Closed walks for free fermions on a graph of six sites and six bonds

Each site has one fermion mode, and the number of particles is free. Enclose the lowest eigenvalue E₀ of
  (a) H = (−c₁†c₂ − c₂†c₃ − 2c₂†c₄ − c₄†c₅ − c₄†c₆ − 2c₅†c₆ + h.c.) + 2c₁†c₁ + 2c₂†c₂ + 2c₃†c₃ + 2c₄†c₄
  (b) H = (−c₁†c₂ − c₂†c₃ − c₂†c₄ − c₄†c₅ − c₄†c₆ + c₅†c₆ + h.c.)
  (c) H = (−2c₁†c₂ − 2c₂†c₃ − c₂†c₄ − c₄†c₅ − c₄†c₆ − 2c₅†c₆ + h.c.)

Bounds, including intermediate ones, are rounded outwards (lower ones down, upper ones up). Percentages come from the rounded numbers as printed.

(a) Let T be the one-particle matrix. Filling its negative levels gives E₀ = (tr T − S)/2, with S = tr |T|. S is bounded through the traces of powers of T, which are sums over closed walks. Here tr T = 8. Applied to each site's unit vector, T, T² and T³ give
  site 1 (and 3, in another order): (2, −1, 0, 0, 0, 0), (5, −4, 1, 2, 0, 0), (14, −18, 6, 12, −2, −2)
  site 2: (−1, 2, −1, −2, 0, 0), (−4, 10, −4, −8, 2, 2), (−18, 44, −18, −40, 4, 4)
  site 4: (0, −2, 0, 2, −1, −1), (2, −8, 2, 10, 0, 0), (12, −40, 12, 36, −10, −10)
  site 5 (and 6): (0, 0, 0, −1, 0, −2), (0, 2, 0, 0, 5, 1), (−2, 4, −2, −10, −2, −10)
Their squared norms add up to tr T² = 2·5 + 10 + 10 + 2·5 = 40, tr T⁴ = 2·46 + 204 + 172 + 2·30 = 528 and tr T⁶ = 2·708 + 4216 + 3384 + 2·228 = 9472. By Hölder's inequality, √((tr T²)³/tr T⁴) ≤ S ≤ √(n tr T²) for n sites. That is √(40³/528) ≤ S ≤ √(6·40), or 11.0096 ≤ S ≤ 15.4920.

By the rows' sums of absolute values, every level has a size x between 0 and 6. Sum over the levels a polynomial that is nonnegative there, and whose only odd power is x:
  (2x − 5)²(6 − x)(x + 11) = −4x⁴ + 339x² − 1445x + 1650, so S ≤ (−4·528 + 339·40 + 1650·6)/1445 ≤ 14.7738
  (x² − 6x + 7)²(x² + 12x + 43) = x⁶ − 51x⁴ + 1191x² − 3024x + 2107, so S ≤ (9472 − 51·528 + 1191·40 + 2107·6)/3024 = 3059/216 ≤ 14.1621
  x(x − 3)²(6 − x)(2x² + 24x + 81) = −2x⁶ + 117x⁴ − 2349x² + 4374x, so S ≥ (2·9472 − 117·528 + 2349·40)/4374 ≥ 11.6890
Finally, E₀ = (8 − S)/2.

Hence −3.0811 ≤ E₀ ≤ −1.8445, a gap of 21% of the upper bound's depth below the spectrum's mean (at 4). Numerically (uncertified) E₀ ≈ −2.7166, so the upper bound has 71% of the slack.

(b) Here tr T = 0. Applied to each site's unit vector, T, T² and T³ give
  site 1 (and 3): (0, −1, 0, 0, 0, 0), (1, 0, 1, 1, 0, 0), (0, −3, 0, 0, −1, −1)
  site 2: (−1, 0, −1, −1, 0, 0), (0, 3, 0, 0, 1, 1), (−3, 0, −3, −5, 1, 1)
  site 4: (0, −1, 0, 0, −1, −1), (1, 0, 1, 3, −1, −1), (0, −5, 0, 2, −4, −4)
  site 5 (and 6): (0, 0, 0, −1, 0, 1), (0, 1, 0, −1, 2, 1), (−1, 1, −1, −4, 2, 3)
So tr T² = 2 + 3 + 3 + 2·2 = 12, tr T⁴ = 2·3 + 11 + 13 + 2·7 = 44 and tr T⁶ = 2·11 + 45 + 61 + 2·32 = 192. By Hölder's inequality, √(12³/44) ≤ S ≤ √(6·12), or 6.2667 ≤ S ≤ 8.4853.

Now x ≤ 3:
  (2x − 3)²(3 − x)(x + 6) = −4x⁴ + 99x² − 243x + 162, so S ≤ (−4·44 + 99·12 + 162·6)/243 = 1984/243 ≤ 8.1647
  (x² − 3x + 2)²(x² + 6x + 11) = x⁶ − 12x⁴ + 75x² − 108x + 44, so S ≤ (192 − 12·44 + 75·12 + 44·6)/108 = 23/3 ≤ 7.6667
  x(x − 2)²(3 − x)(7x² + 49x + 100) = −7x⁶ + 131x⁴ − 1012x² + 1200x, so S ≥ (7·192 − 131·44 + 1012·12)/1200 = 1931/300 ≥ 6.4366
Finally, E₀ = −S/2.

Hence −3.8334 ≤ E₀ ≤ −3.2183, a gap of 19% of the upper bound's depth below the spectrum's mean (at 0). Numerically E₀ ≈ −3.5958, so the upper bound has 61% of the slack.

(c) Here tr T = 0. Applied to each site's unit vector, T, T² and T³ give
  site 1 (and 3): (0, −2, 0, 0, 0, 0), (4, 0, 4, 2, 0, 0), (0, −18, 0, 0, −2, −2)
  site 2: (−2, 0, −2, −1, 0, 0), (0, 9, 0, 0, 1, 1), (−18, 0, −18, −11, −2, −2)
  site 4: (0, −1, 0, 0, −1, −1), (2, 0, 2, 3, 2, 2), (0, −11, 0, −4, −7, −7)
  site 5 (and 6): (0, 0, 0, −1, 0, −2), (0, 1, 0, 2, 5, 1), (−2, −2, −2, −7, −4, −12)
So tr T² = 2·4 + 9 + 3 + 2·5 = 30, tr T⁴ = 2·36 + 83 + 25 + 2·31 = 242 and tr T⁶ = 2·332 + 777 + 235 + 2·221 = 2118. By Hölder's inequality, √(30³/242) ≤ S ≤ √(6·30), or 10.5626 ≤ S ≤ 13.4165.

Now x ≤ 5:
  (x − 2)²(5 − x)(x + 9) = −x⁴ + 57x² − 196x + 180, so S ≤ (−242 + 57·30 + 180·6)/196 = 13
  (x² − 4x + 3)²(x² + 8x + 19) = x⁶ − 23x⁴ + 235x² − 384x + 171, so S ≤ (2118 − 23·242 + 235·30 + 171·6)/384 = 1157/96 ≤ 12.0521
  x(x − 3)²(5 − x)(11x² + 121x + 384) = −11x⁶ + 518x⁴ − 9531x² + 17280x, so S ≥ (11·2118 − 518·242 + 9531·30)/17280 = 2873/270 ≥ 10.6407
Finally, E₀ = −S/2.

Hence −6.0261 ≤ E₀ ≤ −5.3203, a gap of 13% of the upper bound's depth below the spectrum's mean (at 0). Numerically E₀ ≈ −5.6884, so the upper bound has 52% of the slack.